Pairing of 23 active electrons in shells of a cubic grain: quasi-spin bounds

Above eleven frozen levels, the model keeps six levels at ε = 0, 2, 3, 5, 6, 9 (in model units), with room for 3, 6, 4, 6, 6, 6 time-reversed pairs. Of the 23 electrons, one in level 3 stays unpaired (seniority 1), and its fixed energy 3 is left out. With p_j pairs in level j, and S₊ = Σ S_j₊ creating a pair in any state,
H = 4 p₂ + 6 p₃ + 10 p₄ + 12 p₅ + 18 p₆ − G S₊S₋, G = 0.5.
Bound the lowest energy E in this sector.

Bounds are rounded outwards (lower ones down, upper ones up), and the terms that go into them to the safe side. Gaps come from the printed numbers, unless stated otherwise.

Blocking leaves Ω = 3, 6, 3, 6, 6, 6 places for 11 pairs. The levels are quasi-spins 3/2, 3, 3/2, 3, 3, 3, with S_j₊S_j₋ = p_j(Ω_j − p_j + 1). The Fermi sea p = (3, 6, 2, 0, 0, 0) gives E ≤ 36 − 0.5·(3·1 + 6·1 + 2·2) = 29.5. The total quasi-spin is ≤ 15, so its Casimir gives S₊S₋ ≤ 11·20 = 220 and E ≥ 36 − 0.5·220 = −74. The state φ that attains 220 fills each level to 11/30, and has energy (11/30)·282 − 110 ≤ −6.6.

Schur complement. The state φ draws 11 of 30 places without replacement, so its energy variance is (11·19/29)·[3612/30 − (282/30)²] ≤ 230.91. Orthogonal to φ the quasi-spin is ≤ 14, so S₊S₋ ≤ 10·19 and H ≥ 36 − 0.5·190 = −59. The lower root of (−6.6 − E)(−59 − E) = 230.91 gives E ≥ −63.1.

Pair vibrations (RPA). Close the lowest three levels, with twelve pairs and energy 42. Let b = S_j₋/√Ω_j above and S_j₊/√Ω_j below. Then b†b is at most the number of excitations and [b, b†] ≤ 1, so Bogoliubov's sum of squares for true bosons, if stable, still bounds H from below. Give the bosons the coupling 0.11, and bound the other 0.39 of G by the Casimir. The modes solve
3/z + 6/(z − 4) + 3/(z − 6) + 6/(10 − z) + 6/(12 − z) + 6/(18 − z) = 1/0.11.
At z = 7.04 the left side is at most 0.43 + 1.98 + 2.89 + 2.03 + 1.21 + 0.55 < 1/0.11, so this chemical potential is stable, and the roots below that are ≤ 0.31, 4.72 and 7.04. Their shifts from the closed levels give the zero-point energy, and the missing pair counts at the chemical potential, so E ≥ 42 − 7.04 − (0.31 − 0) − (4.72 − 4) − (7.04 − 6) − 0.39·220 ≥ −53.0.

Two-level pieces. Write H as a sum of five pieces, each with one step of the spectrum and a share of G, so that E is at least the sum of their minima. With q pairs above level k, a piece is tridiagonal in q, for two quasi-spins that Perron–Frobenius makes maximal.
k | piece | quasi-spins | q | lowest ≥
1 | 4 q − 0.07 S₊S₋ | 3/2, 27/2 | 8 to 11 | 19.85
2 | 2 q − 0.08 S₊S₋ | 9/2, 21/2 | 2 to 11 | −4.90
3 | 4 q − 0.165 S₊S₋ | 6, 9 | 0 to 11 | −15.69
4 | 2 q − 0.075 S₊S₋ | 9, 6 | 0 to 11 | −10.54
5 | 6 q − 0.11 S₊S₋ | 12, 3 | 0 to 6 | −18.76
Piece 1 has diagonal (20.59, 23.75, 27.19, 30.91) and off-diagonal −0.07·(√513, √720, √561). Shifted by −19.85, its pivots are 0.740, 0.503, 0.328, 2.7 > 0.
Piece 5 has diagonal (−16.94, −11.16, −4.94, 1.72, 8.82, 16.36, 24.34) and off-diagonal −0.11·(√924, √1500, √1728, √1632, √1260, √684). Shifted by 18.76, its pivots are 1.82, 1.46, 1.36, 5.13, 23.7, 34.5, 43 > 0.
Summing all five, E ≥ −30.1.

Barta. No off-diagonal element of H is positive, so E is at least the least local energy Hψ/ψ of any ψ > 0. With the amplitude Π x_j^p_j on each placement of the 11 pairs, Hψ/ψ = Σ 2ε_j p_j − G[11 + (Σ p_j/x_j)(Σ (Ω_j − p_j) x_j)]. For x = 1, 0.839, 0.697, 0.519, 0.471, 0.354, the five lowest of the 2,344 fillings p and the highest are
(3, 0, 2, 6, 0, 0): 72 − 0.5·(11 + 17.431·10.681) ≥ −26.6
(3, 5, 3, 0, 0, 0): 38 − 0.5·(11 + 13.27·8.903) ≥ −26.6
(0, 0, 0, 6, 5, 0): 120 − 0.5·(11 + 22.18·12.72) ≥ −26.6
(3, 6, 2, 0, 0, 0): 36 − 0.5·(11 + 13.03·8.761) ≥ −26.6
(0, 0, 0, 5, 0, 6): 158 − 0.5·(11 + 26.59·13.47) ≥ −26.6
(0, 6, 0, 0, 0, 5): 114 − 0.5·(11 + 21.28·11.385) ≥ −12.7
So E ≥ −26.6.

The projected BCS state (S₁₊ + 0.75 S₂₊ + 0.65 S₃₊ + 0.49 S₄₊ + 0.42 S₅₊ + 0.3 S₆₊)¹¹|blocked⟩/11! has a squared norm of about 212, the t¹¹ coefficient of (1 + t)³ (1 + 0.5625 t)⁶ (1 + 0.4225 t)³ (1 + 0.2401 t)⁶ (1 + 0.1764 t)⁶ (1 + 0.09 t)⁶. It has ⟨p⟩ ≈ 2.03, 3.22, 1.38, 1.94, 1.54, 0.887 and, from unrounded values, Σ 2ε_j⟨p_j⟩ ≤ 75.0181 and ⟨S₊S₋⟩ ≥ 192.7101, so E ≤ 75.0181 − 0.5·192.7101 ≤ −21.336. Barta's least and greatest local energies Hψ/ψ for a converged ψ > 0 (2,344 components, 90 ms) give −21.354 ≤ E ≤ −21.353, with ⟨p⟩ ≈ 2.03, 3.23, 1.38, 1.91, 1.57, 0.883. That upper bound is a gain of 50.853 on the sea, of which this projected state misses 0.033%.

The column G = 0.5 gives the gap from each lower bound above to −21.353, as a share of that gain. The other two use their own gains, and retuned, unrounded bounds.
method | G = 0.125 | G = 0.5 | G = 2 | time
Casimir | 1849% | 104% | 18% | <1 ms
Schur | 1826% | 82% | 4.4% | <1 ms
bosons | 189% | 62% | 12% | 0.2 s
two-level pieces | 258% | 17% | 0.80% | 0.1 s
Barta | 269% | 10% | 0.46% | 70 ms